The ground-state spin of Fe₈ as a sulfide-bridged singly bridged double cubane

Sites 1, 3, 4, 5 are Fe³⁺ (s = 5/2); sites 2, 6, 7, 8 are Fe²⁺ (s = 2). H = Σ J Sᵢ·Sⱼ over 13 bonds (model values, cm⁻¹):
J = 400 on 1–3, 1–4, 3–4
J = 300 on 4–5
J = 250 on 1–2, 2–3, 2–4, 5–6, 5–7, 5–8
J = 150 on 6–7, 6–8, 7–8
Without diagonalizing, which total spin from 0 to 18 has the least energy E(S)? M is the total Sᶻ.

Bounds, including those in the coupled state's steps, are rounded outwards (lower ones down, upper ones up). Differences and the percentage come from the printed bounds.

Lieb–Mattis fails on the loop 1–2–3–1, with its 3 antiferromagnetic bonds. A best collinear state turns 2, 3, 5 down and frustrates 1–4, 2–3, 6–7, 6–8, 7–8, for an energy −18675 + 2×5550 = −7575 and |M| = 4. Others tie with it at |M| = 3.

S(A) sums the spins on the sites A, and a ⊗ b → c gives the sizes of two spins and of their sum. In a coupled state Sᵢ acts as gᵢS(A) (projection theorem), with g = 1 at first. Joining A to B adds the energy K times the product S(A)·S(B), where K = Σ J gᵢgⱼ over the bonds between them:
  Align S(2,5) to 9/2: g = 4/9 for s = 2 and 5/9 for s = 5/2.
  S₁ with S₃, 5/2 ⊗ 5/2 → 1: product (2 − 8.75 − 8.75)/2 = −7.75, K = 400, energy −3100; g scales by 1/2 and 1/2.
  S₇ with S₈, 2 ⊗ 2 → 1: product (2 − 6 − 6)/2 = −5, K = 150, energy −750; g scales by 1/2 and 1/2.
  S₄ with S(7,8), 5/2 ⊗ 1 → 7/2: product (15.75 − 8.75 − 2)/2 = 2.5, K = 0, energy 0; g scales by (8.75 + 2.5)/15.75 = 5/7 and 2/7.
  S(2,5) with S₆, 9/2 ⊗ 2 → 5/2: product (8.75 − 24.75 − 6)/2 = −11, K = 250×(5/9) = 1250/9, energy −13750/9; g scales by (24.75 − 11)/8.75 = 11/7 and −4/7.
  S(1,3) with S(2,5,6), 1 ⊗ 5/2 → 7/2: product (15.75 − 2 − 8.75)/2 = 2.5, K = 2×250×(1/2)×(44/63) = 11000/63, energy 27500/63; g scales by (2 + 2.5)/15.75 = 2/7 and 5/7.
  S(1,2,3,5,6) with S(4,7,8), 7/2 ⊗ 7/2 → 0: product (0 − 15.75 − 15.75)/2 = −15.75, K = 2×400×(1/7)×(5/7) + 250×(220/441)×(5/7) + 300×(275/441)×(5/7) + 2×250×(1/7)×(275/441) + 2×150×(−20/49)×(1/7) > 331.38, energy < −5219.
So min E ≤ −3100 − 750 − 13750/9 + 27500/63 − 5219 < −10160, with S = 0. A matrix-product state certifies E(1) ≤ −10221. Any sector with a lower bound above that is out.

Split H − 625M into solvable pieces, whose minima add up to a lower bound. M′ is a piece's own M:
  200 S₄·S₅ is least at 5/2 ⊗ 5/2 → 0: 200×(−8.75) = −1750
  100 S₅·S(4,6,7,8) is least at 5/2 ⊗ 17/2 → 6: 100×(−23.75) = −2375
  75 S(1,3,4)² is least at spin 1/2: 75×0.75 = 56.25
  125 S(1,2,3,4)² − 625M′ is least at spin 3/2: 125×3.75 − 625×(3/2) = −468.75
  75 S(5,6,7,8)² − 625M′ is least at spin 7/2: 75×15.75 − 625×(7/2) = −1006.25
Bonds in several pieces get their full J: 250 + 150 = 400 on 1–3, 1–4; 200 + 100 = 300 on 4–5; 150 + 100 = 250 on 5–6. The pieces' fields total 625 on every site. Subtract the squares' s(s+1) terms, 8006.25. The sum is −1750 − 2375 + 56.25 − 468.75 − 1006.25 − 8006.25 = −13550, so at M = S, E(S) ≥ −13550 + 625S. That reaches −10221 at S ≈ 5.33, and excludes S ≥ 6.

A moment bound minimizes ⟨H⟩ requiring only ⟨O†O⟩ ≥ 0 for spin polynomials O of a given degree (at degree 3, scalars and vectors on connected sites), and that S² acts as S(S+1) in the moments used. Optimality adds two facts about a sector's lowest state: ⟨[H, Sᵢ·Sⱼ×Sₖ]⟩ = 0, and ⟨[O, [H, O]]⟩ ≥ 0 for O = Σ c Sᵢ·Sⱼ. Certified bounds on E(S) (costs are for S = 1), with a dash where one wasn't run:
S | multiplets | degree 1 (12 moments, <0.1 s) ≥ | degree 2 (116, <0.1 s) ≥ | + optimality (116, 0.3 s) ≥ | + degree 3 (387, 0.5 s) ≥ | trial ≤
0 | 1650 | −11457 | −10240 | −10239 | −10232 | −10217
1 | 4735 | −11517 | −10236 | −10235 | −10222 | −10221
2 | 7221 | −11517 | −10201 | −10198 | −10171 | −10160
3 | 8844 | −11499 | −10133 | – | – | –
4 | 9500 | −11381 | −9956 | – | – | –
5 | 9250 | −11152 | −9664 | – | – | –
The spins not listed are already excluded.

Degree 1 removes none; degree 2 removes S = 2 to 5; optimality removes none; degree 3 removes none. E(1) is enclosed to 1 cm⁻¹ (0.0098% of 10221). The bounds don't decide between S = 0 and 1. The trial energy for S = 0 is 4 cm⁻¹ above that for 1, and E(0) is enclosed to 15. The collinear 3 and 4 are ruled out.

Uncertified mean ⟨Sᶻᵢ⟩ at M = S = 1 in the last relaxation (trial state in brackets): −0.22 (−0.22) on {1,3}, −0.92 (−0.95) on {2}, 1.14 (1.15) on {4}, −1.22 (−1.23) on {5}, 0.81 (0.82) on {6,7,8}. Over all sites they add up to M, apart from rounding.